Closed-walk bounds for the Γ-matrix Kitaev model on a bond-depleted simple cubic lattice, K = (1, 1, 1)

Spins 3/2, each with five anticommuting Hermitian matrices Γ that square to 1, sit on an infinite simple cubic lattice with 1/3 of its bonds removed. Its 3D cell has four sites (A1, A2, B, C), and C(−1,0,0) is C shifted by (−1,0,0) cells. Each cell's eight bonds form three symmetry classes:
class 1, K₁ = 1: B–C, B–C(−1,0,0) (making chains)
class 2, K₂ = 1: A1–A2, A1–A2(−1,0,0), A1–A2(0,−1,0), A1–A2(−1,−1,0) (making sheets)
class 3, K₃ = 1: A1–B, A2–B(0,0,−1) (making three-site paths)
A site uses a different Γ for each of its bonds in H = Σ K ΓᵢΓⱼ. Bound the ground-state energy per site, e, without assuming a flux sector.

Bounds are rounded outwards (lower ones down, upper ones up), and any percentage after “over” down. Gaps come from the printed bounds.

Kitaev's mapping turns H into free Majorana fermions with conserved bond signs uᵢⱼ = −uⱼᵢ = ±1. For the best signs, e = −⟨|ε|⟩/2, averaged over the eigenvalues ε of Mᵢⱼ = iKuᵢⱼ. Row sums show |ε| ≤ 5. The moments μₙ = ⟨εⁿ⟩ count closed walks, and odd loops cancel against their reverses. Let w₁, w₂, w₃, w₄ be the mean product of iu around these loops, from −1 (π flux) to 1:
w₁: A1–A2–A1(1,0,0)–A2(0,−1,0), two squares a cell
w₂: A1–A2(−1,0,0)–A1(0,1,0)–A2–A1(1,0,0)–A2(0,−1,0), four hexagons a cell
w₃: A1–B–C–B(1,0,0)–A1(1,0,0)–A2(0,−1,0), two hexagons a cell
w₄: A1–A2–A1(1,0,0)–B(1,0,0)–C–B, two hexagons a cell
With ΣK² = 5 at A1, 4 at B and 2 at C,
  μ₂ = 4
  μ₄ = 31 + 4w₁
  μ₆ = 298 + 96w₁ + 12w₂ + 6w₃ + 6w₄
  μ₈ = 3205 + 1760w₁ + 400w₂ + 152w₃ + 152w₄ + 160v
where −1 ≤ v ≤ 1 averages the 36 further loops a cell that 8 steps can trace.

Cauchy–Schwarz gives e ≥ −√μ₂/2 ≥ −1.0000. An even polynomial that touches t = |ε| from above at 3/2 and 3 uses more:
  8019 + 6075t² − 432t⁴ + 16t⁶ − 13122t = (2t − 3)²(t − 3)²(99 + 36t + 4t²) ≥ 0.
Averaging gives 13122⟨|ε|⟩ ≤ 23695 − 192w₁ + 192w₂ + 96w₃ + 96w₄, which is at most 24271, at w₁ = −1, w₂ = 1, w₃ = 1 and w₄ = 1. So e ≥ −24271/26244 > −0.9249.

For a trial sector, take u = 1 along each bond as listed, but −1 on B–C(−1,0,0), A1–A2(−1,−1,0), B(0,0,1)–C(0,0,1), A1(0,0,1)–A2(0,−1,1), A1(0,0,2)–A2(−1,−1,2) and A1(0,0,3)–A2(0,−1,3), repeated by (2,0,0), (1,−1,1) and (0,1,1). Then w₁ = −1, w₂ = 1, w₃ = 0 and w₄ = 0, and this sector has μ₄ = 27 and μ₆ = 214. Hölder's inequality gives e ≤ −√(μ₂³/μ₄)/2 ≤ −0.7698, and polynomials under |ε| of degree 8 and 32 give −0.8424 and −0.8815. An uncertified band sum is −0.8843.

Any even polynomial above |ε| on [0, 5] bounds e from below once every loop is given its worst flux. A linear program picks one of each degree, and Sturm's theorem checks it. An entry keeps the bound of an earlier polynomial, of the same or a lower degree, where that is higher. The last two columns describe the uncertified optimum, and like the gap they use the loop relations.
degree | loop types | e ≥ | with loop relations | relative gap to −0.8815 | touches at t | w₁, w₂, w₃, w₄
2 | 0 | −1.0000 | −1.0000 | 13% | 2.0 | –
4 | 1 | −0.9704 | −0.9704 | 10% | 1.9, 5.0 | −1
6 | 4 | −0.9236 | −0.9142 | 3.7% | 1.3, 3.0 | −0.69, 1, 1, −0.69
8 | 19 | −0.9236 | −0.9092 | 3.1% | 1.1, 2.8, 5.0 | −1, 1, −1, 1
10 | 80 | −0.9236 | −0.9002 | 2.1% | 1.0, 2.5, 3.4 | −0.91, 1, 0.05, 0.05
Loops of types 1 and 3 merge into one of type 4, whose sign is their product. That relation requires −w₁ + w₃ + w₄ ≤ 1. Without the relations, the optimum at degree 6 has w₁ = −1, w₃ = 1 and w₄ = 1, which makes the left side 3.

The best lower bound is the table's entry for degree 10 with loop relations, from a separate polynomial that isn't printed. So −0.9002 ≤ e ≤ −0.8815. At degree 10 with the loop relations, w₁ ≥ 0.49 would force e ≥ −0.8813, so over 25% of those squares have π flux; and w₂ ≤ −0.75 would force e ≥ −0.8812, so over 12% of those hexagons have zero flux. The 0.0187 between the bounds is too wide for this energy argument to fix the sign of w₁, w₂ or w₃. Only w₁, w₂ and w₃ were tested in this way.